Building the Kantorovich potential of four electrons on 8 sites of a triangular lattice

A finite lattice model has four electrons, at most one per site. Along two unit vectors at 60°, the sites are A (2,0), B (2,1), C (3,1), D (0,2), E (1,2), F (2,2), G (1,3), H (2,3):

    A
     B C
  D E F
     G H

The Coulomb pair energy 100/r is rounded to w = 100, 58, 50, 38, 33 at squared distances r² = 1, 3, 4, 7, 9. The mean occupations are ρ = A 0.2, B 0.4, C 0.3, D 0.4, E 0.6, F 0.6, G 0.9, H 0.6. A plan is a mixture of configurations (lists of occupied sites) with these means, and V is the least mean repulsion of any plan. No quantum state with these occupations has less.

The pair energies are
    B   C  D   E   F   G   H
A 100  58 50  58  50  38  33
B     100 58 100 100  58  50
C         38  58 100  50  58
D            100  50  58  38
E                100 100  58
F                    100 100
G                        100

Given any potential u on the sites, call a configuration's repulsion minus its sum of u its net energy. If c is the lowest of the 70 net energies, averaging gives V ≥ c + Σ u_i ρ_i. Start from the Hartree potential Σ_{j≠i} w_ij ρ_j, rounded: u = A 196, B 275, C 241, D 210, E 294, F 310, G 249, H 244. The lowest is ACEH, with c = 323 − 196 − 241 − 294 − 244 = −652, so V ≥ −652 + 1038.4 = 386.4.

If every lowest configuration has at most k electrons in a set S, but ρ(S) > k, raising u on S by δ gains δ(ρ(S) − k), until a fuller configuration ties. Each step scans many sets for an S with a large gain. It lists the configurations that are lowest, then one that ties with them soonest and its present net energy.
1. S = G has ρ = 0.9 but gets none from ACEH. BDFG has 1 there, at 424 − 275 − 210 − 310 − 249 = −620, so δ = 32. Now u = (196, 275, 241, 210, 294, 310, 281, 244), c = −652, V ≥ 415.2.
2. S = BCEFGH has ρ = 3.4 but gets 3 from ACEH, BDFG. CEGH has 4 there, at 424 − 241 − 294 − 281 − 244 = −636, so δ = 16. Now u = (196, 291, 257, 210, 310, 326, 297, 260), c = −700, V ≥ 421.6.
3. S = DEFGH has ρ = 3.1 but gets at most 3 from ACEH, BDFG, CEGH. DEFH has 4 there, at 446 − 210 − 310 − 326 − 260 = −660, so δ = 40. Now u = (196, 291, 257, 250, 350, 366, 337, 300), c = −820, V ≥ 425.6.
4. S = AEFG has ρ = 2.3 but gets 2 from BDFG, CEGH, DEFH. AEFH has 3 there, at 399 − 196 − 350 − 366 − 300 = −813, so δ = 7. Now u = (203, 291, 257, 250, 357, 373, 344, 300), c = −834, V ≥ 427.7.
5. S = FGH has ρ = 2.1 but gets 2 from AEFH, BDFG, CEGH, DEFH. DFGH has 3 there, at 446 − 250 − 373 − 344 − 300 = −821, so δ = 13. Now u = (203, 291, 257, 250, 357, 386, 357, 313), c = −860, V ≥ 429.
6. S = ABGH has ρ = 2.1 but gets at most 2 from AEFH, BDFG, CEGH, DEFH, DFGH. BEGH has 3 there, at 466 − 291 − 357 − 357 − 313 = −852, so δ = 8. Now u = (211, 299, 257, 250, 357, 386, 365, 321), c = −876, V ≥ 429.8.
7. S = AG has ρ = 1.1 but gets 1 from AEFH, BDFG, BEGH, CEGH, DFGH. AEFG has 2 there, at 446 − 211 − 357 − 386 − 365 = −873, so δ = 3. Now u = (214, 299, 257, 250, 357, 386, 368, 321), c = −879, V ≥ 430.1.

The lowest configurations can now be mixed into ρ, and such a plan attains the bound:
probability | configuration | repulsion | sum of u
0.3 | BDFG | 58 + 100 + 58 + 50 + 58 + 100 = 424 | 1303
0.3 | CEGH | 58 + 50 + 58 + 100 + 58 + 100 = 424 | 1303
0.1 | AEFG | 58 + 50 + 38 + 100 + 100 + 100 = 446 | 1325
0.1 | AEFH | 58 + 50 + 33 + 100 + 58 + 100 = 399 | 1278
0.1 | BEGH | 100 + 58 + 50 + 100 + 58 + 100 = 466 | 1345
0.1 | DFGH | 50 + 58 + 38 + 100 + 100 + 100 = 446 | 1325
Hence V = 0.3·424 + 0.3·424 + 0.1·446 + 0.1·399 + 0.1·466 + 0.1·446 = 430.1, which is 89.12 below the mean field, Σ_{i<j} w_ij ρ_i ρ_j = 519.22. Relative to that 89.12, the gap was 49% initially, 9.5% after step 2, 2.7% after step 4 and 0.34% after step 6.

An error in the potential leaves the bound valid, at this price:
change | a lowest configuration | change in c | change in Σ u_i ρ_i | loss
u_G + 5 | AEFG | −5 | 4.5 | 0.5
u_G − 5 | AEFH | 0 | −4.5 | 4.5
u_F + 5 | AEFG | −5 | 3 | 2
u_F − 5 | BEGH | 0 | −3 | 3
u_B + 5 | BDFG | −5 | 2 | 3
u_B − 5 | AEFG | 0 | −2 | 2
u_C + 5 | CEGH | −5 | 1.5 | 3.5
u_C − 5 | AEFG | 0 | −1.5 | 1.5